Seven quantum particles joined as a network of 14 bonds: bounds from springs

Seven distinguishable particles of mass 1, except that numbers 4 and 5 have mass 4, move in the three-dimensional continuum at zero total momentum. They are bonded along 14, 15, 17, 24, 25, 26, 34, 35, 36, 46, 47, 56, 57, 67, and H = Σpᵢ²/2mᵢ + Σ_bonds v(r), with ħ = 1. Bound the ground-state energy E for v = −1/r and v = r.

Bounds are rounded outwards (lower ones down, upper ones up), and the constants in their formulas in the safe direction. Percentages come from the printed numbers.

If the kinetic energy is at least Σap², with each p conjugate to its bond, then E is at least the sum of the lowest levels e(a) of ap² + v. The naive split divides each particle's 1/2m equally among its bonds. Any springs kr²/2 on the bonds give a split that wastes nothing: if their ground state has ⟨r²⟩ = (3/2)D on a bond, then a = kD²/2 and p = Σₗ⟨rₗ·r⟩pₗ/⟨r²⟩ (optimized Hall–Post). In the tables D, a and e are rounded down in turn, and sums count each bond of a row. For k = 1 the normal modes' z = ω² solve (4z − 5)(z − 3)(4z − 13)(z³ − 13z² + 53z − 67) = 0, and are 1.25, 2.52, 3, 3.25, 4.31, 6.17, so Σω = ΣD ≈ 10.80.
bonds | naive a | D | a
14, 15 | 1/6 + 1/40 = 23/120 | 0.74912 | 0.28059
17 | 1/6 + 1/8 = 7/24 | 0.95677 | 0.45770
24, 25, 34, 35 | 1/6 + 1/40 = 23/120 | 0.74616 | 0.27837
26, 36 | 1/6 + 1/10 = 4/15 | 0.92807 | 0.43065
46, 56 | 1/40 + 1/10 = 1/8 | 0.63137 | 0.19931
47, 57 | 1/40 + 1/8 = 3/20 | 0.67920 | 0.23065
67 | 1/10 + 1/8 = 9/40 | 0.88319 | 0.39001

For v = −1/r, scaling gives e(a) = −0.25/a. The best springs obey k ∝ 1/D^(3/2), solved by iteration (0.06 s) and rounded.
bond | naive e | e at k = 1 | tuned k | D | a | e
14 (×2) | −1.305 | −0.891 | 0.68 | 0.9296 | 0.2938 | −0.851
17 | −0.858 | −0.547 | 0.44 | 1.2403 | 0.3384 | −0.739
24 (×4) | −1.305 | −0.899 | 0.7 | 0.9118 | 0.2909 | −0.860
26 (×2) | −0.938 | −0.581 | 0.48 | 1.1710 | 0.3290 | −0.760
46 (×2) | −2.000 | −1.255 | 1 | 0.7196 | 0.2589 | −0.966
47 (×2) | −1.667 | −1.084 | 0.87 | 0.7892 | 0.2709 | −0.923
67 | −1.112 | −0.642 | 0.56 | 1.0630 | 0.3163 | −0.791
Summing over bonds gives E ≥ −19.010 (naive), −12.407 (k = 1) and −11.970 (tuned k). Parabolas α + 0.635 kr²/2 that touch v lie above it, so envelope theory gives Σα + (3/2)Σω ≤ −15.949 + 13.344 × √0.635, and E ≤ −5.315. A Gaussian with variances sD has ⟨H⟩ ≤ 3.3358/s − 11.639/√s, so E ≤ −10.152 at s = 0.329. Write it as exp(−ρ²/4s). Any function of this hyperradius ρ sees at most −0.74129∇² − 47.288/ρ in 18 dimensions, the operator that reproduces those terms, so E ≤ −10.437.
Thus −11.970 ≤ E ≤ −10.437. Relative to the best upper bound, the three splits fall short by 82%, 19% and 15%, and the envelope misses by 49%. Tuning the springs closes 22% of the gap left at k = 1.

For v = r, scaling gives e(a) ≥ 2.3381 a^(1/3). The best springs obey k ∝ 1/√D, solved by iteration (0.05 s) and rounded.
bond | naive e | e at k = 1 | tuned k | D | a | e
14 (×2) | 1.348 | 1.53068 | 0.91 | 0.79207 | 0.28545 | 1.53947
17 | 1.550 | 1.80186 | 0.8 | 1.02928 | 0.42376 | 1.75618
24 (×4) | 1.348 | 1.52664 | 0.91 | 0.78844 | 0.28284 | 1.53477
26 (×2) | 1.504 | 1.76564 | 0.81 | 0.99422 | 0.40033 | 1.72320
46 (×2) | 1.169 | 1.36575 | 1 | 0.65776 | 0.21632 | 1.40355
47 (×2) | 1.242 | 1.43388 | 0.96 | 0.71026 | 0.24214 | 1.45730
67 | 1.422 | 1.70826 | 0.84 | 0.93581 | 0.36781 | 1.67521
Summing over bonds gives E ≥ 18.890 (naive), 21.80858 (k = 1) and 21.81751 (tuned k). Parabolas α + 1.01 kr²/2 that touch v lie above it, so envelope theory gives Σα + (3/2)Σω ≤ 7.717 + 15.317 × √1.01, and E ≤ 23.111. A Gaussian with variances sD has ⟨H⟩ ≤ 3.8291/s + 20.132 √s, so E ≤ 21.881 at s = 0.525. Functions of its hyperradius see at most −0.85092∇² + 4.8115 ρ in 18 dimensions, so E ≤ 21.867.
Thus 21.81751 ≤ E ≤ 21.867. Relative to the best upper bound, the three splits fall short by 14%, 0.27% and 0.23%, and the envelope misses by 5.7%. Tuning the springs closes 15% of the gap left at k = 1.